Is Seidl's plan optimal for four electrons with a softened Coulomb repulsion?

On a continuous line, the unit cells from x = 0 to 11 have constant densities ρ = A 0.75, B 0.95, C 0.7, D 0.4, E 0.25, F 0.2, G 0.15, H 0.15, J 0.15, K 0.15, L 0.15. Pairs at distance d repel with w = 1/√(d² + 12.25). V is the least mean repulsion of any plan, a joint distribution of the 4 positions with density ρ.

Bounds on V are rounded outwards (lower ones down, upper ones up), and percentages come from the printed numbers. Numbers after “at least” are rounded down, and those after “within” up, as is the constant κ.

With ∫xρ = 13.55 and ∫x²ρ ≈ 78.73, the mean d² of a pair is at most (2/3)(78.73 − 183.6/4) ≈ 21.9, which would need a fixed centre of mass. As w is falling and convex in d², V ≥ 1.026.

The running totals of ρ are 0.75, 1.7, 2.4, 2.8, 3.05, 3.25, 3.4, 3.55, 3.7, 3.85, 4. Seidl's plan puts particles where they reach t, t + 1, t + 2 and t + 3, for t uniform in (0, 1), moving linearly through
t | positions | repulsion, at the unrounded positions
0 | 0, 1.26, 2.43, 4.8 | 1.380
0.05 | 0.07, 1.32, 2.5, 5 | 1.369
0.25 | 0.33, 1.53, 2.79, 6 | 1.310
0.4 | 0.53, 1.68, 3, 7 | 1.254
0.55 | 0.73, 1.84, 3.38, 8 | 1.200
0.7 | 0.93, 2, 3.75, 9 | 1.151
0.75 | 1, 2.07, 3.88, 9.33 | 1.137
0.8 | 1.05, 2.14, 4, 9.67 | 1.122
0.85 | 1.11, 2.21, 4.2, 10 | 1.104
1 | 1.26, 2.43, 4.8, 11 | 1.054
Integrating over t gives V ≤ 1.220010. The plan would be optimal if w were convex in d, but w is concave below d ≈ 2.47. The tangent at d = 4.46 stays under w down to 0, and using it on that stretch makes w convex and gives V ≥ 1.184024. The two differ because neighbours come within 1.07.

A plan on cell centres becomes a continuous one, with the same distances, when all particles slide together across their cells. This one gives V ≤ 1.2232:
probability | cells | d | repulsion, rounded
0.1 | ABCF | 1, 2, 5, 1, 4, 3 | 0.27472 + 0.24807 + 0.16385 + 0.27472 + 0.18814 + 0.21693 = 1.36643
0.1 | ABDF | 1, 3, 5, 2, 4, 2 | 0.27472 + 0.21693 + 0.16385 + 0.24807 + 0.18814 + 0.24807 = 1.33978
0.15 | ABDJ | 1, 3, 8, 2, 7, 5 | 0.27472 + 0.21693 + 0.11452 + 0.24807 + 0.12778 + 0.16385 = 1.14587
0.05 | ABDK | 1, 3, 9, 2, 8, 6 | 0.27472 + 0.21693 + 0.10356 + 0.24807 + 0.11452 + 0.14396 = 1.10176
0.05 | ABEE | 1, 4, 4, 3, 3, 0 | 0.27472 + 0.18814 + 0.18814 + 0.21693 + 0.21693 + 0.28571 = 1.37057
0.15 | ACCG | 2, 2, 6, 0, 4, 4 | 0.24807 + 0.24807 + 0.14396 + 0.28571 + 0.18814 + 0.18814 = 1.30209
0.15 | ACCH | 2, 2, 7, 0, 5, 5 | 0.24807 + 0.24807 + 0.12778 + 0.28571 + 0.16385 + 0.16385 = 1.23733
0.1 | BBDK | 0, 2, 8, 2, 8, 6 | 0.28571 + 0.24807 + 0.11452 + 0.24807 + 0.11452 + 0.14396 = 1.15485
0.15 | BBEL | 0, 3, 9, 3, 9, 6 | 0.28571 + 0.21693 + 0.10356 + 0.21693 + 0.10356 + 0.14396 = 1.07065

For a lower bound, take any plan and round each coordinate up or down at random, independently and without bias, to a mesh of spacing h. That adds a variance of h²/6 on average, so if w″ ≤ κ the repulsion rises by at most κh²/6 for each pair, or κh² in all. Here w″ peaks at d² = 18.375, and κ = 0.00473 suffices. Whatever the plan, each cell's weight goes equally to its ends, giving node occupations m. So for any potential u on the nodes, the rounded plan costs at least the mesh bound, Σmu + min(repulsion − Σu), minimized over all their configurations. For h = 1, with an optimal u rounded:
x = 0, 1, 2, 3, 4, 5, 6, 7, 8, 9, 10, 11: m = 0.375, 0.85, 0.825, 0.55, 0.325, 0.225, 0.175, 0.15, 0.15, 0.15, 0.15, 0.075; u = 0.325, 0.3961, 0.4294, 0.4183, 0.3803, 0.3361, 0.2564, 0.1871, 0.1297, 0.0804, 0.0363, 0
Rounded down, Σmu is 1.35199 and the minimum is −0.14044, with particles at 1, 1, 4 and 9.

Finer meshes, with upper bounds from sliding plans across cells of side h (the best of which stands for V in gap/V), give
h | nodes | mesh bound | κh², rounded up | V ≥ | V ≤ | gap/V | time
1 | 12 | 1.2115 | 0.0048 | 1.2067 | 1.2232 | 1.4% | 0.02 s
1/2 | 23 | 1.2155 | 0.0012 | 1.2143 | 1.2185 | 0.35% | 0.02 s
1/4 | 45 | 1.21663 | 0.00030 | 1.21633 | 1.21744 | 0.091% | 0.2 s
1/8 | 89 | 1.216954 | 0.000074 | 1.216880 | 1.217156 | 0.023% | 2 s

In the finest mesh plan, particles can coincide, and the centre of mass has variance 0.42, against 0.64 in Seidl's. A particle's mean distance to its nearest neighbour, by its cell, is (uncertified)
cell | A | B | C | D | E | F | G | H | J | K | L
Seidl's plan | 1.16 | 1.15 | 1.18 | 1.60 | 2.18 | 2.86 | 3.61 | 4.31 | 4.94 | 5.55 | 6.00
mesh plan | 1.39 | 0.57 | 0.53 | 1.80 | 2.33 | 2.78 | 3.83 | 4.47 | 4.98 | 5.61 | 6.07

The best of these bounds are 1.216880 ≤ V ≤ 1.217156, so Seidl's plan is too high by at least 0.23%. Changing the range in w = 1/√(d² + s), and taking the better of the mesh h = 1/8 and the bounds from Seidl's plan:
s | V ≥ | V ≤ | Seidl's plan | which is
1 | 2.1187 | 2.1210 | 2.1210 | within 0.11%, but not proved optimal
4 | 1.6529855 | 1.6538725 | 1.6553117 | too high by at least 0.087%
30.25 | 0.89330 | 0.89340 | 0.89654 | too high by at least 0.35%
110.25 | 0.52879 | 0.52882 | 0.53051 | too high by at least 0.31%